A particle in a polyiamond of 46 triangles

▲A ▼B ▲C ·· ▲D ▼E ▲F ▼G ▲H ·· ·· ··
▼I ▲J ▼K ▲L ▼M ▲N ▼O ▲P ▼Q ·· ·· ··
▲R ▼S ▲T ▼U ▲V ▼W ▲X ▼Y ▲Z ▼a ▲b ▼c
▼d ·· ·· ▲e ▼f ▲g ▼h ▲i ▼j ▲k ▼l ▲m
·· ·· ·· ·· ▲n ▼o ▲p ▼q ▲r ▼s ▲t ··

These equilateral triangles of side 1 are joined along their common edges. Bound the lowest eigenvalue λ₁ of the continuum −∇² with hard walls. Where is the particle?

Bounds are rounded outwards (lower ones down, upper ones up), and the tabulated levels μ are rounded down. Gaps come from the printed bounds.

The area is 23√3/2, so Faber–Krahn gives λ₁ ≥ 0.9121. Along the three lattice directions, chord lengths ℓ are at most (6, 5, 5) in X and Y; (5, 5, 5) in P, g and h; (6, 5, 4) in V and W. Each chord costs at least π²/ℓ², |∇ψ|² is 2/3 of the three squared derivatives' sum, and no triangle, listed or not, has a smaller Σ1/ℓ² than the first, so λ₁ ≥ (2π²/3)(1/36 + 1/25 + 1/25) ≥ 0.7091.

Crouzeix–Raviart functions are linear on each triangle and match only at edge midpoints. Their lowest level μ obeys μu = 16u − 4s, where s sums u over the other edges of an edge's two triangles. By Collatz–Wielandt, the largest s/u for any positive u on the 56 inner edges bounds μ from below:

edge | u | s | s/u ≤
AB | 4 | 5 + 7 = 12 | 3.000
AI | 5 | 4 + 14 = 18 | 3.600
BC | 7 | 4 + 21 = 25 | 3.572
CK | 21 | 7 + 27 + 43 = 77 | 3.667
DE | 18 | 39 + 25 = 64 | 3.556
DM | 39 | 18 + 56 + 69 = 143 | 3.667
EF | 25 | 18 + 23 + 50 = 91 | 3.640
FG | 23 | 25 + 50 + 10 = 85 | 3.696
FO | 50 | 25 + 23 + 73 + 64 = 185 | 3.700
GH | 10 | 23 + 14 = 37 | 3.700
HQ | 14 | 10 + 41 = 51 | 3.643
IJ | 14 | 5 + 27 + 20 = 52 | 3.715
JK | 27 | 21 + 14 + 20 + 43 = 98 | 3.630
JS | 20 | 14 + 27 + 12 + 19 = 72 | 3.600
KL | 43 | 21 + 27 + 56 + 55 = 159 | 3.698
LM | 56 | 39 + 43 + 55 + 69 = 206 | 3.679
LU | 55 | 43 + 56 + 38 + 67 = 204 | 3.710
MN | 69 | 39 + 56 + 73 + 88 = 256 | 3.711
NO | 73 | 50 + 69 + 88 + 64 = 271 | 3.713
NW | 88 | 69 + 73 + 87 + 97 = 326 | 3.705
OP | 64 | 50 + 73 + 41 + 73 = 237 | 3.704
PQ | 41 | 14 + 64 + 73 = 151 | 3.683
PY | 73 | 64 + 41 + 91 + 74 = 270 | 3.699
RS | 12 | 20 + 4 + 19 = 43 | 3.584
Rd | 4 | 12 | 3.000
ST | 19 | 20 + 12 + 38 = 70 | 3.685
TU | 38 | 55 + 19 + 67 = 141 | 3.711
UV | 67 | 55 + 38 + 87 + 69 = 249 | 3.717
VW | 87 | 88 + 67 + 69 + 97 = 321 | 3.690
Vf | 69 | 67 + 87 + 36 + 64 = 254 | 3.682
WX | 97 | 88 + 87 + 91 + 94 = 360 | 3.712
XY | 91 | 73 + 97 + 94 + 74 = 338 | 3.715
Xh | 94 | 97 + 91 + 79 + 82 = 349 | 3.713
YZ | 74 | 73 + 91 + 44 + 67 = 275 | 3.717
Za | 44 | 74 + 67 + 22 = 163 | 3.705
Zj | 67 | 74 + 44 + 72 + 58 = 248 | 3.702
ab | 22 | 44 + 13 + 24 = 81 | 3.682
bc | 13 | 22 + 24 = 46 | 3.539
bl | 24 | 22 + 13 + 37 + 17 = 89 | 3.709
ef | 36 | 69 + 64 = 133 | 3.695
fg | 64 | 69 + 36 + 79 + 53 = 237 | 3.704
gh | 79 | 94 + 64 + 53 + 82 = 293 | 3.709
go | 53 | 64 + 79 + 23 + 30 = 196 | 3.699
hi | 82 | 94 + 79 + 72 + 59 = 304 | 3.708
ij | 72 | 67 + 82 + 59 + 58 = 266 | 3.695
iq | 59 | 82 + 72 + 33 + 31 = 218 | 3.695
jk | 58 | 67 + 72 + 37 + 37 = 213 | 3.673
kl | 37 | 24 + 58 + 37 + 17 = 136 | 3.676
ks | 37 | 58 + 37 + 23 + 17 = 135 | 3.649
lm | 17 | 24 + 37 = 61 | 3.589
no | 23 | 53 + 30 = 83 | 3.609
op | 30 | 53 + 23 + 33 = 109 | 3.634
pq | 33 | 59 + 30 + 31 = 120 | 3.637
qr | 31 | 59 + 33 + 23 = 115 | 3.710
rs | 23 | 37 + 31 + 17 = 85 | 3.696
st | 17 | 37 + 23 = 60 | 3.530

So μ ≥ 16 − 4×249/67 = 76/67, from UV. Liu's bound 1/λ₁ ≤ 1/μ + (0.1893h)² allows for what such functions miss on triangles of side h. With h = 1 it gives λ₁ ≥ 1.090. From above, take a continuous piecewise linear ψ with these values on the lattice with h = 1/2, where dots lie on the wall:

     ·   ·   ·       ·   ·   ·   ·   ·
   ·   1   1   ·   ·   4   6   5   3   ·
 ·   1   2   2   ·   7  10  11   8   3   ·
   ·   1   3   5   9  14  16  13   7   ·
     ·   2   5   9  14  18  18  13   ·   ·   ·   ·   ·
   ·   1   2   5  10  17  20  19  13   7   4   1   ·
 ·   0   ·   ·   ·  11  17  20  18  13   8   4   ·
   ·   ·       ·   4  10  16  17  15  11   6   2   ·
     ·       ·   ·   ·   9  12  12  10   6   ·   ·   ·
                   ·   3   6   7   6   5   2   ·
                 ·   ·   ·   ·   ·   ·   ·   ·   ·

With Σψ² = 6858 and Σψψ′ = 18574 over neighbouring pairs, λ₁ ≤ 32(20574 − 18574)/(20574 + 18574) ≤ 1.635. On finer meshes, the same two methods give:

h | edges | μ | lower | upper | gap/upper | time
1/2 | 250 | 1.3584 | 1.342 | 1.624 | 17% | 10 ms
1/4 | 1052 | 1.4246 | 1.420 | 1.531 | 7.3% | 20 ms
1/8 | 4312 | 1.4526 | 1.451 | 1.497 | 3.1% | 70 ms
1/16 | 17456 | 1.4646 | 1.464 | 1.484 | 1.3% | 0.8 s (also bounding λ₂ to λ₅)

Given λ₂ ≥ 2.69 from the last mesh, Lehmann–Goerisch with 4001 quartic functions narrows this to 1.473608 ≤ λ₁ ≤ 1.473707.

From the largest down, the probabilities in the best trial state, and in brackets those of the Crouzeix–Raviart eigenvector at h = 1 (both uncertified), are X 10.7% (9.6%), W 9.6% (8.8%), h 8.7% (7.8%), N 7.1% (6.4%), Y 6.8% (6.9%), i 6.2% (5.3%), V 5.2% (5.9%), O 5.0% (4.2%), j 4.9% (4.4%), g 4.3% (4.6%), Z 3.9% (4.2%), P 3.8% (4.0%) and the other 34 together 23.8% (27.9%).